A parabolic quantum dot with Rashba coupling in a magnetic field

An electron in the continuum plane has H = ½π² + 1.125r² + (σ_xπ_y − σ_yπ_x) − 0.25σ_z, with π = p + 2(−y, x) for a field B = 4, Pauli matrices σ and ħ = m = e = 1. Enclose E, the second level with J = L_z + σ_z/2 = −1/2.

Bounds, including intermediate ones, are rounded outwards (lower ones down, upper ones up). Relative gaps come from the printed numbers.

The Fock–Darwin frequencies are Ω = √(2.25 + 4) = 2.5 and Ω ± B/2 = 4.5 and 0.5. With n₊ and n₋ circular quanta, L_z = n₊ − n₋ and the energy is 2.5 + 4.5n₊ + ½n₋ − 0.25σ_z. The coupling raises n₊ while turning ↑ to ↓, with the squared element (1·4.5)²(n₊ + 1)/2.5 = 8.1(n₊ + 1), and raises n₋ while turning ↓ to ↑, with 0.1(n₋ + 1). The sector is a chain with energies aᵢ and bonds bᵢ from i to i + 1:
i | n₊, n₋, spin | aᵢ | bᵢ²
0 | 0, 0, ↓ | 2.75 | 0.1
1 | 0, 1, ↑ | 2.75 | 8.1
2 | 1, 1, ↓ | 7.75 | 0.2
3 | 1, 2, ↑ | 7.75 | 16.2
4 | 2, 2, ↓ | 12.75 | 0.3
5 | 2, 3, ↑ | 12.75 | 24.3
6 | 3, 3, ↓ | 17.75 | 0.4
7 | 3, 4, ↑ | 17.75 | 32.4

Cutting the chain gives upper bounds. For lower bounds, Cauchy–Schwarz trades each bond b of the tail for shifts −w and −b²/w of its two sites. If the tail then stays above ε, there are at most as many levels below ε as negative pivots dᵢ = aᵢ − ε − bᵢ²/dᵢ₊₁.

Keep 3 sites, with w alternating between 0.063 and 1.7 from b₂ on. Site 3 becomes 7.75 − 1.7 − 0.2/0.063 ≥ 2.87539, and site 4 becomes 12.75 − 0.063 − 16.2/1.7 ≥ 3.15758. Every two sites these rise by 3.4 and 0.24. At ε = 2.80819:
  d₂ = 4.94181 − 0.063 ≈ 4.87881
  d₁ = −0.05819 − 8.1/4.87881 ≈ −1.718431
  d₀ = −0.05819 + 0.1/1.718431 ≈ 0.0000026
With one negative pivot, E ≥ 2.80819. The plain cut at ε = 2.80889 has
  d₂ = 4.94111
  d₁ = −0.05889 − 8.1/4.94111 ≈ −1.6981978
  d₀ = −0.05889 + 0.1/1.6981978 ≈ −0.0000040
With two negative pivots, E ≤ 2.80889.

Keep 6 sites, with w alternating between 1.7 and 0.031 from b₅ on. Site 6 becomes 17.75 − 0.031 − 24.3/1.7 ≥ 3.42488235, and site 7 becomes 17.75 − 1.7 − 0.4/0.031 ≥ 3.14677419. Every two sites these rise by 0.24 and 1.8. At ε = 2.80822016:
  d₅ = 9.94177984 − 1.7 ≈ 8.242
  d₄ = 9.94177984 − 0.3/8.242 ≈ 9.90538
  d₃ = 4.94177984 − 16.2/9.90538 ≈ 3.306305
  d₂ = 4.94177984 − 0.2/3.306305 ≈ 4.8812894
  d₁ = −0.05822016 − 8.1/4.8812894 ≈ −1.7176178
  d₀ = −0.05822016 + 0.1/1.7176178 ≈ 0.000000010
With one negative pivot, E ≥ 2.80822016. The plain cut at ε = 2.80822038 has
  d₅ = 9.94177962
  d₄ = 9.94177962 − 0.3/9.94178 ≈ 9.91160394
  d₃ = 4.94177962 − 16.2/9.91160394 ≈ 3.30733174
  d₂ = 4.94177962 − 0.2/3.30733174 ≈ 4.881307912
  d₁ = −0.05822038 − 8.1/4.881307912 ≈ −1.717611704
  d₀ = −0.05822038 + 0.1/1.717611704 ≈ −0.0000000036
With two negative pivots, E ≤ 2.80822038.

In exact arithmetic, with gaps relative to the oscillator energy 2.5:
sites | first w | lower | upper | relative gap | seconds
2 | 1.7 | 2.80 | 3.07 | 0.11 | 0.04
3 | 0.063 | 2.80819 | 2.80889 | 2.8e-4 | 0.04
4 | 1.7 | 2.80820 | 2.80845 | 1.0e-4 | 0.04
5 | 0.037 | 2.8082201 | 2.8082214 | 5.2e-7 | 0.04
6 | 1.7 | 2.80822016 | 2.80822038 | 8.8e-8 | 0.04

The eigenstate's weights on sites 0 to 5 are about 0.9563, 0.0324, 0.0110, 2.0e-4, 3.3e-5 and 1.4e-7 (uncertified). They give ⟨σ_z⟩ ≈ −0.935.

The lowest level at six values of J:
J | without the coupling | lower | upper
3/2 | 6.75 | 4.50735 | 4.50736
1/2 | 2.25 | 0.95835 | 0.95836
−1/2 | 2.75 | 1.39374 | 1.39375
−3/2 | 3.25 | 1.83426 | 1.83427
−5/2 | 3.75 | 2.27886 | 2.27887
−7/2 | 4.25 | 2.72677 | 2.72678
Of these, J = 1/2 is the lowest.